Bose–Hubbard model on the plane of coupled ladders at fixed chemical potential: moment bootstrap

Each site of the infinite plane of coupled ladders (a square lattice whose horizontal bonds are, column by column, rungs and links) holds any number of bosons, n = b†b. A site has 2 leg bonds, 1 rung bond and 1 link bond.
H = −Σ_leg (b_i†b_j + h.c.) − 2 Σ_rung (b_i†b_j + h.c.) − 0.1 Σ_link (b_i†b_j + h.c.) + 8 Σ n_i(n_i − 1).
Bound e, the lowest energy per site over all particle numbers.

Bounds and proved ranges are rounded outwards (lower ends down, upper ends up). Gaps come from the rounded bounds.

For a first lower bound, dropping (b_i − b_j)†(b_i − b_j) ≥ 0 from every bond leaves 8n(n − 1) − 4.1n on each site. For n = 0, 1, 2, … this convex function starts 0, −4.1, 7.8, 35.7, so e ≥ −4.1.

Trial states give the upper bounds −1.340 from a mean-field product with ⟨n⟩ = 0.60 and |⟨b⟩| = 0.65; −1.472 from a product of clusters of 4 sites.

The bootstrap works with the moments of a large periodic lattice's ground state, which stays a ground state when averaged over the space group, complex conjugation and the global phase. Let 1 be a neighbour of site 0 across a leg bond, 2 be a neighbour across a rung bond and 3 be a neighbour across a link bond, and average over the choices. Then
e = 8⟨b†²b²⟩ − 2⟨b₀†b₁⟩ − 2⟨b₀†b₂⟩ − 0.1⟨b₀†b₃⟩.
Minimizing this under constraints that the ground state obeys gives a lower bound. For any operators O, the matrix ⟨O†O′⟩ is positive (positivity), and ⟨[H, O]⟩ = 0 (stationarity). As no O can lower the energy, the matrix G(O, O′) = ½⟨O†[H, O′] + O′†[H, O]⟩ is positive too (stability). For example,
G(b, b) = −16⟨b†²b²⟩ + 2⟨b₀†b₁⟩ + 2⟨b₀†b₂⟩ + 0.1⟨b₀†b₃⟩
G(b†, b†) = 32⟨n⟩ + 16⟨b†²b²⟩ − 2⟨b₀†b₁⟩ − 2⟨b₀†b₂⟩ − 0.1⟨b₀†b₃⟩
G(n, n) = 2⟨b₀†b₁⟩ + 2⟨b₀†b₂⟩ + 0.1⟨b₀†b₃⟩
G(b², b²) = −16⟨b†²b²⟩ − 32⟨b†³b³⟩ + 4⟨b₀†²b₀b₁⟩ + 4⟨b₀†²b₀b₂⟩ + 0.2⟨b₀†²b₀b₃⟩
G(b†b², b†b²) = −16⟨b†²b²⟩ − 48⟨b†³b³⟩ − 16⟨b†⁴b⁴⟩ + 4⟨b₀†²b₀b₁⟩ + 4⟨b₀†²b₀b₂⟩ + 0.2⟨b₀†²b₀b₃⟩ + 2⟨b₀†³b₀²b₁⟩ + 2⟨b₀†³b₀²b₂⟩ + 0.1⟨b₀†³b₀²b₃⟩
G(b†², b†²) = 32 + 256⟨n⟩ + 208⟨b†²b²⟩ + 32⟨b†³b³⟩ − 8⟨b₀†b₁⟩ − 8⟨b₀†b₂⟩ − 0.4⟨b₀†b₃⟩ − 4⟨b₀†²b₀b₁⟩ − 4⟨b₀†²b₀b₂⟩ − 0.2⟨b₀†²b₀b₃⟩
G(b, b†b²) = −16⟨b†²b²⟩ − 16⟨b†³b³⟩ + 2⟨b₀†²b₀b₁⟩ + 2⟨b₀†²b₀b₂⟩ + 0.1⟨b₀†²b₀b₃⟩

The first rung is positivity for the operators 1, b₀², b₀³, and b, b† and n on site 0 and its 4 neighbours. Later rungs add stationarity and stability, which grow with the moments in use, and these groups of operators with their adjoints (not counting any that the first rung has):
hops (8 operators): b_i†b_j, n_j on bonds at site 0
far (40 operators): b within three steps
two-step (28 operators): b_i†b_k for two-step paths that contain site 0
cubics (42 operators): b_i, n_i b_i, n_i b_j, b_i†b_j² on the hops' bonds
pairs (17 operators): b_i², b_i b_j there
quartics (25 operators): b_i†²b_i², b_i†²b_i b_j, n_i n_j there
integers: ⟨O†(n₀ − m)(n₀ − m − 1)O′⟩ is positive, for m = 0…3 and O of degree 2 or less
Each dual certificate is checked in interval arithmetic. Its residual is controlled by a priori bounds ⟨b†ᵏbᵏ⟩ ≤ 1.3, 0.33, 0.19, 0.10, … for k = 1, 2, …, which follow from G(bᵏ, bᵏ) ≥ 0.

Each row keeps the earlier constraints. Where there was a choice, the first column shows the gap that each candidate would leave, and the best was taken. Gaps to −1.472 are relative to the size of the best trial state's hopping energy, which is 1.82.
gap if added | added | moments | largest matrix | e ≥ | gap | seconds (other candidates excluded)
– | first rung | 17 | 6 | −4.101 | 144% | 0.04
– | stationarity and stability | 31 | 6 | −4.101 | 144% | 0.03
hops 52%, far 144%, two-step 93%, cubics 19%, pairs 144%, quartics 144%, integers 144%* | cubics | 151 | 26 | −1.812 | 19% | 0.08
hops 18%, far 15%, two-step 18%, pairs 17%, quartics 19%, integers 16% | far | 333 | 46 | −1.745 | 15% | 0.3
hops 15%, two-step 15%, pairs 14%, quartics 14%, integers 12% | integers | 446 | 46 | −1.689 | 12% | 0.8
hops 12%, two-step 12%, pairs 12%, quartics 12% | pairs | 518 | 46 | −1.684 | 12% | 1
hops 12%, two-step 12%, quartics 11% | quartics | 591 | 46 | −1.676 | 11% | 1
hops 10%, two-step 11% | hops | 1863 | 46 | −1.658 | 10% | 8
– | two-step | 2055 | 67 | −1.621 | 8.2% | 15
The last rung has 244 stationarity equations. Its gap is 25% without stability, 12%* without quartics, 11% without hops, 10% without two-step, 9.7% without cubics, 9.6% without far, 8.3% without stationarity, 8.3% without integers and still 8.2% without pairs. An asterisk means that the solver stalled short of the optimum, and the entry is the best that was certified with those constraints or some of them.

Some optimal moments of the first and last rungs follow. They are uncertified, and quantities at an optimum use their unrounded values. Extremizing a moment on the last rung, with the energy held below the best trial state's, proves a range for it. A dash marks a first-rung moment that isn't in e, or a range that wasn't calculated.
moment | first rung | last rung | proved range
⟨n⟩ | 1.00 | 0.66 | 0.51 to 0.80
⟨b†²b²⟩ | 0.000 | 0.046 | 0.018 to 0.068
⟨b₀†b₁⟩ | 1.00 | 0.46 | 0.31 to 0.52
⟨b₀†b₂⟩ | 1.000 | 0.519 | –
⟨b₀†b₃⟩ | 1.000 | 0.300 | –
⟨n₀n₁⟩ | – | 0.376 | –
⟨b†³b³⟩ | – | 0.001 | –
At the last optimum, G(b, b†b²)² ≤ G(b, b) G(b†b², b†b²) reads 0.280² ≤ 1.25 × 0.182. The density is strictly between 0 and 1, which excludes a Mott insulator of integer filling. In all, −1.621 ≤ e ≤ −1.472. Fitted to the last rung's moments, the operator A ≈ b₀ + 2.4n₀b₀ − 0.3 Σ_leg b_j − 0.76 Σ_rung b_j − 0.058 Σ_link b_j + 0.024n₀ Σ_leg b_j + 0.028n₀ Σ_rung b_j + 0.031n₀ Σ_link b_j − 0.066 Σ_leg n_j b_j − 0.57 Σ_rung n_j b_j − 0.05 Σ_link n_j b_j has ⟨A†A⟩ = 0.0018 before rounding, against 0.66 for its first term alone, so its square is a nearly tight constraint.

With stationarity, stability, cubics, far and integers added, at other chemical potentials:
coefficient of Σ n | e ≥ | trial state's e | ⟨n⟩
4 | −0.016 | −0.001 | 0.01 to 0.21
−4 | −5.06 | −4.70 | 0.80 to 1.08
−8 | −9.27 | −8.73 | 0.95 to 1.28